Two strictly correlated electrons in a dome-shaped cloud

In continuous three-dimensional space, two electrons have a density ρ ∝ √(1 − r²/4) for r < 2. Pairs at distance d repel with w = 1/d. V is the least mean repulsion of any plan, a joint distribution of the two positions with density ρ.

Bounds on the repulsion are rounded outwards (lower ones down, upper ones up). Gaps come from the printed numbers.

The distance is at most r₁ + r₂, with equality on opposite sides of the centre. Its mean is therefore at most ∫rρ ≈ 2.716, and as w is falling and convex, V ≥ w(∫rρ) ≥ 0.368. Placing the second electron at −r₁ gives V ≤ ∫ρ/(4r) ≤ 0.425. Convexity also makes it best to match small radii with large ones, since swapping partners brings two distances closer together whenever one pair has both larger radii. With N(r) the mean number within r, the optimal plan has N(r₁) = t and N(r₂) = 2 − t, for t uniform in (0, 1). The two radii meet at r = 1.41.

To bound its energy, cut t into K equal slices. Since w is convex, a pair's mean repulsion in a slice is at least w at its mean distance (Jensen), and at most the chord of w there, drawn across all distances that the positions' ranges allow (w at the least, if they are unbounded). For K = 5, with the chords from unrounded radii:
t | inner radius | outer radius | mean distance | repulsion ≥ | ≤
0 to 0.2 | 0 to 0.791 | 1.84 to 2.00 | 0.5900 + 1.904 | 0.4009 | 0.4162
0.2 to 0.4 | 0.791 to 1.01 | 1.73 to 1.84 | 0.9072 + 1.781 | 0.3719 | 0.3734
0.4 to 0.6 | 1.01 to 1.17 | 1.62 to 1.73 | 1.090 + 1.676 | 0.3615 | 0.3624
0.6 to 0.8 | 1.17 to 1.30 | 1.52 to 1.62 | 1.234 + 1.573 | 0.3562 | 0.3569
0.8 to 1 | 1.30 to 1.41 | 1.41 to 1.52 | 1.357 + 1.468 | 0.3539 | 0.3545

Averaging over the slices, with the last upper bound standing for V in gap/V:
K | V ≥ | V ≤ | gap/V | time
1 | 0.368 | 0.438 | 19% | <0.01 s
2 | 0.3685 | 0.3869 | 5.0% | <0.01 s
5 | 0.36888 | 0.37268 | 1.0% | 0.01 s
20 | 0.36907 | 0.36944 | 0.10% | 0.03 s
100 | 0.3690987 | 0.3691243 | 0.0069% | 0.2 s
500 | 0.36910147 | 0.36910344 | 0.00053% | 0.8 s

The dual certificate is the Kantorovich potential u, with u′(r) = w′(r + f), where f is the partner's radius, and u(∞) = 0. Then u(r₁) + u(r₂) − w(d) is greatest on the plan, where it equals 0.812, so V = ∫ρu − 0.812. Uncertified values:
r | N(r) | f | w(r + f) | u(r) | u(f)
0.29 | 0.010 | 1.98 | 0.441 | 0.748 | 0.504
0.49 | 0.049 | 1.94 | 0.412 | 0.712 | 0.512
0.72 | 0.152 | 1.866 | 0.387 | 0.675 | 0.523
0.91 | 0.299 | 1.78 | 0.372 | 0.648 | 0.535
1.1 | 0.510 | 1.67 | 0.361 | 0.622 | 0.550
1.2 | 0.648 | 1.60 | 0.357 | 0.610 | 0.559
1.3 | 0.803 | 1.52 | 0.355 | 0.597 | 0.569
1.4 | 0.975 | 1.428 | 0.354 | 0.584 | 0.581
1.6 | 1.352 | 1.20 | 0.357 | 0.559 | 0.610
1.7 | 1.547 | 1.054 | 0.363 | 0.546 | 0.629
1.9 | 1.900 | 0.624 | 0.396 | 0.518 | 0.690